Handy–Bessis bounds for the potential 8/r⁶ − 1/r⁴ − 5/r (three dimensions, ℓ = 0)

A particle in three dimensions has H = p² + V(r), with V = 8/r⁶ − 1/r⁴ − 5/r and ħ = 2m = 1. Its angular momentum is ℓ = 0. The continuous spectrum starts at 0. Bound the lowest level of this sector, E₀.

Bounds, including derived ones, are rounded outwards (lower ones down, upper ones up). Widths and widening factors come from the printed numbers.

The reduced radial function u obeys −u″ + Uu = Eu, with U = V, and vanishes at the origin faster than any power. The lowest state has no node, so μₜ = ∫rᵗu dr are the moments of a positive measure. For a test function h, (H − E)h = R with
  R = −h″ + (−5r⁻¹ − r⁻⁴ + 8r⁻⁶ − E)h.
At E = E₀, ∫Ru dr = 0. Taking h = rᵗ for any integer t gives
  −Eμₜ − 5μₜ₋₁ − t(t − 1)μₜ₋₂ − μₜ₋₄ + 8μₜ₋₆ = 0
With μ₀ = 1, in terms of E, μ₁, μ₋₁, μ₋₂, μ₋₃ and μ₋₄,
  μ₋₆ = 0.125E + 0.625μ₋₁ + 0.125μ₋₄
  μ₋₇ = (5 + Eμ₁ + 8Eμ₋₁ + 40μ₋₂ + 17μ₋₃)/64
  μ₋₅ = 0.625 + 0.125Eμ₁ + 0.125μ₋₃
  μ₋₈ = (E + 5μ₋₁ + 8Eμ₋₂ + 40μ₋₃ + 49μ₋₄)/64

Their Hankel matrix must be positive, also when weighted by r. Where that fails, some h has R > 0, which the integral above forbids at E₀. At E = −1.6,
  h = r⁵ − 26r⁴ + 270r³ − 1360r² + 3240r − 2810 + 830r⁻¹
  h″ = 20r³ − 312r² + 1620r − 2720 + 1660r⁻³
  R = 1.6r⁵ − 46.6r⁴ + 542r³ − 3214r² + 10363r − 17950 + 15116r⁻¹ − 2998r⁻² − 2740r⁻³ − 8070r⁻⁴ + 25090r⁻⁵ − 22480r⁻⁶ + 6640r⁻⁷
R is positive for r > 0, with minimum 1.2 at r ≈ 1.79. As h > 0 too, the local energy E + R/h exceeds E, and E₀ > −1.6 (Barta).
At E = −1.38,
  h = r⁶ − 40r⁵ + 650r⁴ − 5470r³ + 25200r² − 60600r + 65400 − 32150r⁻¹ + 6000r⁻²
  h″ = 30r⁴ − 800r³ + 7800r² − 32820r + 50400 − 64300r⁻³ + 36000r⁻⁴
  R = 1.38r⁶ − 60.2r⁵ + 1067r⁴ − 9998.6r³ + 54325r² − 176768r + 342210 − 366217r⁻¹ + 149030r⁻² + 51140r⁻³ + 100200r⁻⁴ − 452650r⁻⁵ + 517200r⁻⁶ − 257200r⁻⁷ + 48000r⁻⁸
R is positive for r > 0, with minimum 6.8 at r ≈ 2.72. Here h changes sign at r ≈ 0.653 and 5.67. Kept only where h < 0, so that hR < 0, the test function is a trial state of energy below E, so E₀ < −1.38.
The table has the best bounds found as more moments are used, each with an exactly checked h. Diagonalization guides the search for E. The interval's width is relative to the first excitation energy in this sector, E₁ − E₀ ≈ 0.793.

moments | matrix size | E₀ | width | seconds
r⁻⁴ to r² | 4 | ≥ −3.81 | — | 0.03
r⁻⁵ to r³ | 5 | ≥ −2.29 | — | 0.02
r⁻⁶ to r⁴ | 6 | ≥ −2.29 | — | 0.03
r⁻⁷ to r⁵ | 7 | [−1.57, −0.56] | 1.3 | 0.06
r⁻⁸ to r⁶ | 8 | [−1.57, −1.399] | 0.22 | 0.06
r⁻⁹ to r⁷ | 9 | [−1.456, −1.399] | 0.072 | 0.07
r⁻¹¹ to r⁹ | 11 | [−1.4429, −1.4399] | 0.0038 | 0.1
r⁻¹³ to r¹¹ | 13 | [−1.44211, −1.4412] | 0.0011 | 0.2
r⁻¹⁵ to r¹³ | 15 | [−1.441879, −1.44180] | 1.0×10⁻⁴ | 0.3
r⁻¹⁷ to r¹⁵ | 17 | [−1.4418683, −1.4418604] | 1.0×10⁻⁵ | 0.3
r⁻²¹ to r¹⁹ | 21 | [−1.44186424, −1.44186394] | 3.8×10⁻⁷ | 0.7

With moments from r⁻¹¹ to r⁹: leaving out the matrix weighted by r widens the interval to [−1.470, −1.4375], by a factor of 11.

Let E* be the lowest level for ℓ = 1. With test functions h,
  R = −h″ + (−5r⁻¹ + 2r⁻² − r⁻⁴ + 8r⁻⁶ − E)h
  −Eμₜ − 5μₜ₋₁ − (t + 1)(t − 2)μₜ₋₂ − μₜ₋₄ + 8μₜ₋₆ = 0
  μ₋₆ = 0.125E + 0.625μ₋₁ − 0.25μ₋₂ + 0.125μ₋₄
  μ₋₇ = (5 + Eμ₁ − 2μ₋₁ + 8Eμ₋₁ + 40μ₋₂ + μ₋₃)/64
  μ₋₅ = 0.625 + 0.125Eμ₁ − 0.25μ₋₁ + 0.125μ₋₃
At E = −1.2,
  h = r⁵ − 30r⁴ + 360r³ − 2100r² + 5760r − 5500 + 1800r⁻¹
  h″ = 20r³ − 360r² + 2160r − 4200 + 3600r⁻³
  R = 1.2r⁵ − 41r⁴ + 564r³ − 4020r² + 15971r − 35370 + 40828r⁻¹ − 18140r⁻² − 2880r⁻³ − 11300r⁻⁴ + 44280r⁻⁵ − 44000r⁻⁶ + 14400r⁻⁷
R is positive for r > 0, with minimum 2.4 at r ≈ 2.18. Also h > 0, so E* > −1.2.
Moments from r⁻²¹ to r¹⁹ put E* in [−1.10206539, −1.10206501], and E* − E₀ in [0.33979855, 0.33979923].